The lowest ¹S level of Mn²¹⁺, by a homotopy in the repulsion

Mn²¹⁺ has four electrons around a clamped point nucleus of charge Z = 25. In the continuum, H = Σᵢ(pᵢ²/2 − 25/rᵢ) + Σᵢ<ⱼ 1/rᵢⱼ hartree. The sector ¹S has spin 0, L = 0 and even parity, with multiplets at E₁ ≤ E₂ ≤ …. Enclose E₁, starting from the fact that E₃ and the levels below it are at least what they would be without repulsion.

Bounds on energies are rounded outwards (lower ones down, upper ones up). Gaps and distances come from the printed numbers.

In lengths 1/Z, H/Z² = H₀ + λV, where H₀ is hydrogenic, V is the repulsion and λ = 1/Z. As V ≥ 0, each level eₖ(λ) rises with λ, so a lower bound proved at one λ holds at all larger ones. Near λ = 0:
k | configuration | eₖ(0) | slope
1 | 94.9% 1s²2s² and 5.1% 1s²2p² | −5/4 ≥ −1.25000 | 1.5593
2 | 94.9% 1s²2p² and 5.1% 1s²2s² | −5/4 ≥ −1.25000 | 1.7906
3 | 96.4% 1s²2s3s and 3.6% 1s²2p3p | −85/72 ≥ −1.18056 | 1.3030

Temple's inequality needs a lower bound on e₂ above the trial energy. Here e₂(0) = e₁(0), which is useless at any Z. So we start higher, from ρ = e₃(0), and raise λ, if there's room, until the level beneath has nearly reached ρ. The Lehmann–Goerisch method, in ball arithmetic, then bounds all levels under ρ from below, and the best bound so far on the top one is the next ρ. The trial functions are sums of Gaussians exp(−Σ aᵢⱼ rᵢ·rⱼ), projected on ¹S.

1. λ = 0.038, with ρ = −1.18056 ≤ e₃. First order would put e₂ at −1.1820. With 280 Gaussians (230 s) the Ritz values are −1.19201 and −1.18396, and the lower bounds −1.19251 and −1.18779. The top Ritz value is 0.00340 below ρ, and the new bound on e₂ is 0.00383 below that.

So E₂ ≥ −1.18779Z² for every Z ≤ 26.3. The chain has kept 90% of the distance from e₂(0) to e₃(0). With this ρ, one vector of 240 Gaussians, reoptimized for each Z, gives the following, where gaps are relative to the upper bound's rise above e₁(0).
Z | e₁ ≤ | distance below ρ | e₁ ≥ | gap
24 (Cr²⁰⁺) | −1.186556 | −0.001234 | no bound | –
25 (Mn²¹⁺) | −1.189035 | 0.001245 | −1.189740 | 1.2%
26 (Fe²²⁺) | −1.191327 | 0.003537 | −1.191558 | 0.39%

For Z = 25, multiplying by 625 gives −743.588 ≤ E₁ ≤ −743.146 and E₂ − E₁ ≥ 0.77. The bare e₂(0) would have been 0.061 too low. No such chain can start above H₀'s continuum, which is no higher than −9/8 in this sector. To first order e₁ gets there at Z = 12.